Free energy of the general five-state clock model on the square lattice with axial second neighbours

The infinite square lattice with axial second neighbours has a site at each integer (x,y). Bonds join sites that differ by (1,0), (0,1) or (2,0). Each site has an arrow at 0 to 4 times 72°. δᵢⱼ is 1 for parallel arrows, aᵢⱼ is 1 for arrows 72° apart, and both are otherwise 0. The Boltzmann weight has a factor (6/5)^δᵢⱼ · (3/2)^aᵢⱼ for each bond. Z sums these weights on a box of N sites with free boundaries. Bound p = lim (ln Z)/N, which is −βf per site.

Bounds are rounded outwards (lower ones down, upper ones up). Gaps and percentages come from the printed numbers.

The best product state found is uniform. By Gibbs–Bogoliubov, p is at least any state's entropy plus its mean log weight, here ln 5 + (3/5) ln(6/5) + (6/5) ln(3/2), so p ≥ 2.2053.

Order the sites by y, then x, and write the weight as a product of one factor W per site, which depends on that site and on a few earlier ones, its shield. Summing over the last site turns its W into a number R(shield), and so on backwards, so each site multiplies Z by between min R and max R. Moving a positive factor from some sites in one W to their translates in another leaves p unchanged, and can make R more even. Site 0 is the origin, and its shield is the first k of 1, 2, … = (−1,0), (−2,0), (0,−1), (2,−1), (1,−1), (3,−1), (4,−1). Shield states are listed up to rotations and reflections of all the spins together.

With nothing moved, only the sites that interact with site 0 matter.
W = (6/5)^(δ₀₁ + δ₀₂ + δ₀₃) · (3/2)^(a₀₁ + a₀₂ + a₀₃), so R(000) = 216/125 + 2×27/8 + 2 = 5239/500, R(001) = R(010) = R(011) = 54/25 + 27/10 + 3/2 + 1 + 9/4 = 961/100, R(002) = R(020) = R(022) = 36/25 + 27/8 + 6/5 + 3/2 + 9/4 = 1953/200, and otherwise R = 93/10.
Hence 93/10 ≤ e^p ≤ 5239/500, and 2.230 ≤ p ≤ 2.350.

At k = 3, move factors from 1,2 to 0,1.
W = (6/5)^(δ₀₁ + δ₀₂ + δ₀₃) · (3/2)^(a₀₁ + a₀₂ + a₀₃) · (14/13)^(δ₀₁ − δ₁₂), so R(000) = 9.853, R(001) = 2.160 + 2.507 + 1.393 + 0.929 + 2.089 = 9.078, R(002) = 9.170, R(010) = 9.776, R(011) = 9.818, R(014) = 9.508, R(020) = 1.551 + 3.375 + 1.200 + 1.500 + 2.250 = 9.876, R(022) = 9.857, R(023) = 9.392, and otherwise R = 9.438.
Hence, rounding outwards, 9.077 ≤ e^p ≤ 9.876, and 2.205 ≤ p ≤ 2.291.

At k = 4, move factors from 1,2 to 0,1 and 2,3 to 0,4.
W = (6/5)^(δ₀₁ + δ₀₂ + δ₀₃) · (3/2)^(a₀₁ + a₀₂ + a₀₃) · (27/26)^(δ₀₁ + δ₀₄ − δ₁₂ − δ₂₃). The 63 sums run from R(0013) = 2.160 + 2.600 + 1.444 + 1 + 2.167 = 9.371 to R(0201) = 1.495 + 3.505 + 1.200 + 1.500 + 2.250 = 9.950.
Hence, rounding outwards, 9.371 ≤ e^p ≤ 9.951, and 2.237 ≤ p ≤ 2.298.

Next, arbitrary moved factors are optimized for each side separately, the lower one by a local search. The upper bound is then the Markov entropy decomposition, which replaces the entropy per site by that of a site given its shield. Gaps are relative to Δ = p − 2.2054, the gain over uniformly random states, which is 0.0495 at the midpoint of the best bounds.
k | shield states | p ≥ | p ≤ | gap/Δ | time
3 | 13 | 2.235 | 2.287 | 105% | 0.09 s
4 | 63 | 2.241 | 2.283 | 85% | 0.1 s
5 | 313 | 2.2508 | 2.2590 | 17% | 0.2 s
6 | 1,563 | 2.2529 | 2.2567 | 7.7% | 0.8 s
7 | 7,813 | 2.2542 | 2.2556 | 2.8% | 11 s

Adding (1,−1) at k = 5 divides the gap by 5.1, while adding (2,−1) at k = 4 removes 19% of it. The Bethe approximation, 2.2548, is not excluded by the bounds. At k = 5, the upper bound is 2.350 with nothing moved, no better with one-site factors, 2.2610 with pairs and 2.2590 with triples, as with all factors.

The local distribution that attains the k = 7 upper bound has, uncertified, ⟨δᵢⱼ⟩ = 0.200 and ⟨aᵢⱼ⟩ = 0.484, against 0.200 and 0.400 in the product state. With the weight (3/2)^(aᵢⱼ) changed to w^(aᵢⱼ), w = 10/7 gives p ≤ 2.1857 and w = 63/40 gives p ≤ 2.3274. As p is convex in ln w, with slope 3⟨aᵢⱼ⟩, chords to p ≥ 2.2542 prove 0.467 ≤ ⟨aᵢⱼ⟩ ≤ 0.501, averaged over bonds.